Order of two Bloch levels at Γ in a base-centred orthorhombic lattice with space group C222₁

A particle in the infinite continuum has H = −∇² + V, with

V = 1.5 C₁ − 1.5 C₂ + 2.5 C₃
C₁ = cos x cos y
C₂ = cos x sin y sin z
C₃ = sin x sin y sin 2z

The coordinates are the phases bᵢ·r of the conventional cell's reciprocal basis, so ∇² = ∂x² + 1.5∂y² + 0.5∂z², with energies in units of ħ²b₁²/2m. Reciprocal vectors G = (h, j, l) have integer entries with h + j even, and |G|² = h² + 1.5j² + 0.5l².

At Bloch vector k = (0, 0, 0), sector A is odd under (x, y, z) → (−x, −y, z + π) and (−x, y, −z + π). Sector B is even under (−x, y, −z + π), and odd under (−x, −y, z + π). Bound their lowest levels, E_A and E_B, and Δ = E_B − E_A.

Bounds are rounded outwards (lower ones down, upper ones up), and each term in a sum's upper bound is rounded up. Percentages, and bounds on Δ for this V, come from the printed numbers.

Term by term V ≥ −(1.5×1 + 1.5×1 + 2.5×1) = −5.5, and subdividing the cell proves V ≥ v = −2.82.

Sector A has symmetrized waves of kinetic energy 0.5, 2.5, 3, …, of which five are needed.

function | kinetic energy t | mean square
f₁ = cos z | 0.5 | 1/2
f₂ = cos x cos y cos z | 3 | 1/8
f₃ = sin x sin y sin z | 3 | 1/8
f₄ = cos x sin y sin 2z | 4.5 | 1/8
f₅ = sin x sin y sin 3z | 7 | 1/8

C₁f₁ = f₂
C₂f₁ = (1/2) f₄
C₃f₁ = (1/2) f₃ + (1/2) f₅
Vf₁ = 1.5 f₂ + 1.25 f₃ − 0.75 f₄ + 1.25 f₅

So f₁ has energy θ = 0.5, and squared couplings (after normalization) w₂ = 1.5²/4 = 0.5625, w₃ = 1.25²/4 = 0.390625, w₄ = 0.75²/4 = 0.140625 and w₅ = 1.25²/4 = 0.390625. Orthogonal to f₁, H ≥ t + v ≥ 2.5 − 2.82 = −0.32. By the Schur complement, any E below −0.32 with Σ w/(t + v − E) ≤ θ − E is a lower bound. At E = −0.71 the sum is 0.953125/0.89 + 0.140625/2.39 + 0.390625/4.89 ≤ 1.071 + 0.059 + 0.080 = 1.210, and θ − E = 1.21, so E_A ≥ −0.71. Temple's inequality gives nothing from f₁, since −0.32, the bound on the sector's second level, doesn't exceed θ. V averages 0 in f₂, so f₁ + u f₂ has energy (0.5 + 0.75 u + 0.75 u²)/(1 + 0.25 u²), and u = −0.55 gives E_A ≤ 0.30.

Sector B starts at t = 0.5, 2.5, 3, …, of which six are needed.

function | t | mean square
g₁ = sin z | 0.5 | 1/2
g₂ = cos x sin y | 2.5 | 1/4
g₃ = sin x sin y cos z | 3 | 1/8
g₄ = cos x cos y sin z | 3 | 1/8
g₅ = cos x sin y cos 2z | 4.5 | 1/8
g₆ = sin x sin y cos 3z | 7 | 1/8

C₁g₁ = g₄
C₂g₁ = (1/2) g₂ − (1/2) g₅
C₃g₁ = (1/2) g₃ − (1/2) g₆
Vg₁ = −0.75 g₂ + 1.25 g₃ + 1.5 g₄ + 0.75 g₅ − 1.25 g₆

Here θ = 0.5, and w₂ = 0.75²/2 = 0.28125, w₃ = 1.25²/4 = 0.390625, w₄ = 1.5²/4 = 0.5625, w₅ = 0.75²/4 = 0.140625 and w₆ = 1.25²/4 = 0.390625. E must stay below 2.5 − 2.82 = −0.32. At E = −0.94 the sum is 0.28125/0.62 + 0.953125/1.12 + 0.140625/2.62 + 0.390625/5.12 ≤ 0.454 + 0.852 + 0.054 + 0.077 = 1.437, and θ − E = 1.44, so E_B ≥ −0.94. Temple fails, as −0.32 ≤ θ. V averages 0 in g₄, so g₁ + u g₄ has energy (0.5 + 0.75 u + 0.75 u²)/(1 + 0.25 u²), and u = −0.55 gives E_B ≤ 0.30.

So far −1.24 ≤ Δ ≤ 1.01, which leaves the order open. Now let P project on a sector's n functions of least kinetic energy, listed above or not. Ritz's upper bound ignores the rest. Schur's lower bound keeps the couplings to them, but lowers V to −2.82 among them. Aronszajn's lowers W = V + 2.82 ≥ 0 to WP(PWP)⁻¹PW, and also bounds the second level, which Temple's inequality needs.

sector | n | Ritz (upper) | Schur | Aronszajn | Temple | (upper − best lower)/splitting | time
A | 1 | 0.50 | −0.71 | −0.51 | no bound | 937% | 4 ms
A | 4 | 0.17 | −0.03 | −0.01 | −0.50 | 167% | 4 ms
A | 9 | 0.124 | 0.025 | 0.031 | −0.105 | 86% | 4 ms
A | 22 | 0.0641 | 0.0606 | 0.0608 | 0.0465 | 3.1% | 5 ms
A | 51 | 0.061448 | 0.061354 | 0.061356 | 0.060579 | 0.085% | 9 ms
A | 115 | 0.06136579 | 0.06136530 | 0.06136531 | 0.06135818 | 0.00045% | 26 ms
B | 1 | 0.50 | −0.94 | −0.69 | no bound | 1104% | 4 ms
B | 4 | 0.07 | −0.14 | −0.12 | −0.43 | 176% | 4 ms
B | 10 | 0.015 | −0.080 | −0.073 | −0.188 | 82% | 4 ms
B | 22 | −0.0418 | −0.0477 | −0.0474 | −0.0679 | 5.2% | 6 ms
B | 50 | −0.046371 | −0.046456 | −0.046454 | −0.047108 | 0.077% | 9 ms
B | 111 | −0.04644531 | −0.04644603 | −0.04644602 | −0.04645536 | 0.00066% | 31 ms

Hence −0.10781181 ≤ Δ ≤ −0.10781062, and B is lower. Among all the levels at this k (uncertified), E_A is band 3 and E_B is band 2.

First-order perturbation theory gives Δ = 0, missing the splitting. Second order gives 0.5 − 0.953125/2.5 − 0.140625/4 − 0.390625/6.5 ≈ 0.0235 for A, which is provably too low, by about 35% of |Δ|. For B it gives 0.5 − 0.28125/2 − 0.953125/2.5 − 0.140625/4 − 0.390625/6.5 ≈ −0.1171, which is provably too low, by about 66% of |Δ|.

With λV in place of V, the two unrounded second-order sums predict Δ ≈ −0.14063 λ².

λ | predicted | certified Δ
−1 | −0.141 | [−0.108, −0.107]
0.25 | −0.00879 | [−0.00862, −0.00861]
0.5 | −0.0352 | [−0.0326, −0.0325]
1 | −0.141 | [−0.108, −0.107]
2 | −0.563 | [−0.266, −0.265]
4 | −2.25 | [−0.379, −0.378]